Casimir bounds for Fe₈ as a sulfide-bridged cube

Sites 1…7 are Fe³⁺ (s = 5/2); site 8 is Fe²⁺ (s = 2). H = Σ J Sᵢ·Sⱼ over 12 bonds (model values, cm⁻¹):
J = 400 on 1–2, 1–5, 2–3, 2–6, 3–4, 6–7
J = 300 on 1–4, 3–7, 5–6
J = 200 on 4–8, 5–8, 7–8
Bound E₀, the lowest of its 1,399,680 energies, by splitting H into solvable pieces.

Bounds, including those in the coupled state's steps, are rounded outwards (lower ones down, upper ones up). Gaps, the slack and its shares come from the printed numbers.

If H is a sum of pieces, E₀ is at least the sum of their lowest eigenvalues. S(A) sums the spins on the sites A, so S(A)² = Σ s(s+1) + 2Σ Sᵢ·Sⱼ. Two such spins of sizes a and b, coupled to c (written a ⊗ b → c), have S(A)·S(B) = [c(c+1) − a(a+1) − b(b+1)]/2. Images are under the 3 symmetries generated by (1 3 6)(4 7 5).

Minimizing each bond, E₀ ≥ −6×400×(5/2)×(5/2 + 1) − 3×300×(5/2)×(5/2 + 1) − 3×200×2×(5/2 + 1) = −33075. That would need S₁·S(2,4,5) = −3×8.75 = −26.25, below its minimum −21.25.

A star is a site with some of its neighbours. A linear program shares the couplings among stars:
  300 S₁·S(2,4,5) ≥ −300×(5/2)×(15/2 + 1) = −6375; likewise S₃·S(2,4,7) and S₆·S(2,5,7)
  200 S₈·S(4,5,7) ≥ −200×2×(15/2 + 1) = −3400
  100 S₁·S(2,5) ≥ −100×(5/2)×(5 + 1) = −1500; likewise S₃·S(2,4) and S₆·S(2,7)
Pairs in several pieces get their full J: 300 + 100 = 400 on 1–2, 1–5 (and pairs equivalent by symmetry). So E₀ ≥ −3×6375 − 3400 − 3×1500 = −27025. Bicliques such as S(1,3)·S(2,4) gain nothing.

Any state's mean energy bounds E₀ from above. A collinear state with 2, 4, 5, 7 down satisfies every bond and gives −6×2500 − 3×1875 − 3×1000 = −23625. In a coupled state Sᵢ acts as gᵢS(A) (projection theorem), with g = 1 at first. Joining A to B adds the energy K times the product S(A)·S(B), where K = Σ J gᵢgⱼ over the bonds between them:
  Align S(1,6,8) to 7: g = 2/7 for s = 2 and 5/14 for s = 5/2.
  Align S(2,4,7) to 15/2: g = 1/3.
  S(2,4,7) with S₃, 15/2 ⊗ 5/2 → 5: product (30 − 63.75 − 8.75)/2 = −21.25, K = 2×400×(1/3) + 300×(1/3) = 1100/3, energy −23375/3; g scales by (63.75 − 21.25)/30 = 17/12 and −5/12.
  S(2,3,4,7) with S₅, 5 ⊗ 5/2 → 15/2: product (63.75 − 30 − 8.75)/2 = 12.5, K = 0, energy 0; g scales by (30 + 12.5)/63.75 = 2/3 and 1/3.
  S(1,6,8) with S(2,3,4,5,7), 7 ⊗ 15/2 → 1/2: product (0.75 − 56 − 63.75)/2 = −59.5, K = 3×400×(17/54)×(5/14) + 300×(17/54)×(5/14) + 400×(1/3)×(5/14) + 300×(1/3)×(5/14) + 2×200×(2/7)×(17/54) + 200×(2/7)×(1/3) = 58025/189, energy < −18267.
So E₀ ≤ −23375/3 − 18267 < −26058, with S = 1/2.

method | certified E₀ | relative gap to −26446
12 bonds | ≥ −33075 | 25%
+ 32 stars | ≥ −27025 | 2.2%
+ 6 bicliques | ≥ −27025 | 2.2%
+ mixtures of S(A)², S(B)², S(A)·S(B) (<0.1 s) | ≥ −27025 | 2.2%
SDP, ⟨O†O⟩ ≥ 0 for O linear in the spins (10 moments, <0.1 s) | ≥ −33223 | 26%
SDP, O quadratic (146 moments, 0.1 s) | ≥ −26468 | 0.083%
collinear | ≤ −23625 | 11%
coupled | ≤ −26058 | 1.5%
matrix-product state (80 multiplets kept, S = 1/2, 1 s) | ≤ −26446 | 0

Uncertified ⟨Sᵢ·Sⱼ⟩, averaged over images, in the matrix-product state (coupled state in brackets): −6.95 (−6.82) on 1–2, −6.85 (−6.95) on 1–4, −7.16 (−6.95) on 1–5, −5.57 (−5.46) on 4–8. The last split's slack, −26446 + 27025 = 579, divides among its pieces by how far their means in that state (from unrounded correlations) exceed their minima:
piece | mean | minimum | share with images
100 S₁·S(2,5) | −1411.5 | −1500 | 46%
300 S₁·S(2,4,5) | −6289.4 | −6375 | 44%
200 S₈·S(4,5,7) | −3344 | −3400 | 10%